Anticommutation bounds for Ising bonds with mixed axes in a field on a 16-site fragment of the honeycomb lattice

With Pauli matrices X, Y, Z on 16 sites, H is the sum of
XᵢXⱼ on i–j = 1–2, 1–3, 2–4, 3–5, 4–6, 5–6, 7–8, 8–9, 8–10, 11–12, 11–13, 12–14, 13–15, 14–16, 15–16
3ZᵢZⱼ on i–j = 5–7, 10–11
−2Zᵢ on every site
Bound its lowest eigenvalue E₀.

Bounds, including those on the stars' eigenvalues, are rounded outwards (lower ones down, upper ones up). Percentages come from the printed bounds.

The 33 terms alone give E₀ ≥ −15×1 − 2×3 − 16×2 = −53. If strings P anticommute in pairs, (Σ cP)² = Σ c². Split H into such groups, and add up their minima:
  X₁X₂ − 2Z₁ ≥ −√5
  X₁X₃ − 2Z₃ ≥ −√5
  X₂X₄ − 2Z₂ ≥ −√5
  X₃X₅ + 3Z₅Z₇ ≥ −√10
  X₄X₆ − 2Z₄ ≥ −√5
  X₅X₆ − 2Z₆ ≥ −√5
  X₇X₈ − 2Z₇ ≥ −√5
  X₈X₉ − 2Z₉ ≥ −√5
  X₈X₁₀ + 3Z₁₀Z₁₁ ≥ −√10
  X₁₁X₁₂ − 2Z₁₂ ≥ −√5
  X₁₁X₁₃ − 2Z₁₁ ≥ −√5
  X₁₂X₁₄ − 2Z₁₄ ≥ −√5
  X₁₃X₁₅ − 2Z₁₃ ≥ −√5
  X₁₄X₁₆ − 2Z₁₆ ≥ −√5
  X₁₅X₁₆ − 2Z₁₅ ≥ −√5
  −2Z₅ ≥ −2
  −2Z₈ ≥ −2
  −2Z₁₀ ≥ −2
So E₀ ≥ −13×√5 − 2×√10 − 3×2 ≥ −41.394.

Halving some terms between two groups does better:
  X₁X₂ − 2Z₁ ≥ −√5
  X₁X₃ − 2Z₃ ≥ −√5
  0.5X₂X₄ − 2Z₂ ≥ −√4.25
  0.5X₂X₄ − 2Z₄ ≥ −√4.25
  X₃X₅ − 2Z₅ ≥ −√5
  X₄X₆ − 2Z₆ ≥ −√5
  X₅X₆ + 3Z₅Z₇ ≥ −√10
  X₇X₈ − 2Z₇ ≥ −√5
  0.5X₈X₉ − 2Z₈ ≥ −√4.25
  0.5X₈X₉ − 2Z₉ ≥ −√4.25
  X₈X₁₀ − 2Z₁₀ ≥ −√5
  X₁₁X₁₂ + 3Z₁₀Z₁₁ ≥ −√10
  X₁₁X₁₃ − 2Z₁₁ ≥ −√5
  X₁₂X₁₄ − 2Z₁₂ ≥ −√5
  X₁₃X₁₅ − 2Z₁₃ ≥ −√5
  0.5X₁₄X₁₆ − 2Z₁₄ ≥ −√4.25
  0.5X₁₄X₁₆ − 2Z₁₆ ≥ −√4.25
  X₁₅X₁₆ − 2Z₁₅ ≥ −√5
So E₀ ≥ −10×√5 − 6×√4.25 − 2×√10 ≥ −41.055.

Or split H into stars, each with the field on a site and half of each of its bonds. Their lowest eigenvalues are at least −2.237 for {1,2,3,4,6,12…16}, −3.641 for {5,11}, −3.536 for {7,10}, −2.501 for {8} and −2.062 for {9}, so E₀ ≥ −41.287.

From above, take a stabilizer state with Z₁ = Z₂ = Z₃ = Z₄ = Z₅ = Z₆ = Z₈ = Z₉ = Z₁₁ = Z₁₂ = Z₁₃ = Z₁₄ = Z₁₅ = Z₁₆ = +1 and Z₅Z₇ = Z₁₀Z₁₁ = −1. Then Z₇ = Z₅Z₇·Z₅ = −1 (frustrated) and Z₁₀ = Z₁₀Z₁₁·Z₁₁ = −1 (frustrated). The other 15 terms average 0, as each anticommutes with one of these (X₁X₂ with Z₁, X₁X₃ with Z₁, X₂X₄ with Z₂, X₃X₅ with Z₃, X₄X₆ with Z₄, X₅X₆ with Z₅, X₇X₈ with Z₈, X₈X₉ with Z₈, …). So E₀ ≤ −2×3 − 14×2 + 2×2 = −30.

A Lanczos vector on 65,536 states certifies E₀ ≤ −32.01094. Relative to that upper bound, the groups are 28% off, the stars 29% and the stabilizer state 6.3%. A moment bound minimizes ⟨H⟩ requiring only ⟨O†O⟩ ≥ 0, for O in the span of 1 and:
  the 48 single Paulis (72 moments after symmetry): E₀ ≥ −34.513, 7.8% off
  the 33 terms, knowing only which anticommute (Lovász): E₀ ≥ −40.855, 28% off
  the terms, with their true products (146 moments): E₀ ≥ −34.001, 6.2% off
  + all strings on a site or bond (596 moments, 0.5 s): E₀ ≥ −32.065, 0.17% off
  + products of touching terms (826 moments, 0.8 s): E₀ ≥ −32.033, 0.069% off

Uncertified means of each type of term:
term | Lovász | last relaxation | a ground state
XX | −0.367 | −0.289 | −0.282
ZZ | −0.929 | −0.859 | −0.862
Z | 0.930 | 0.705 | 0.706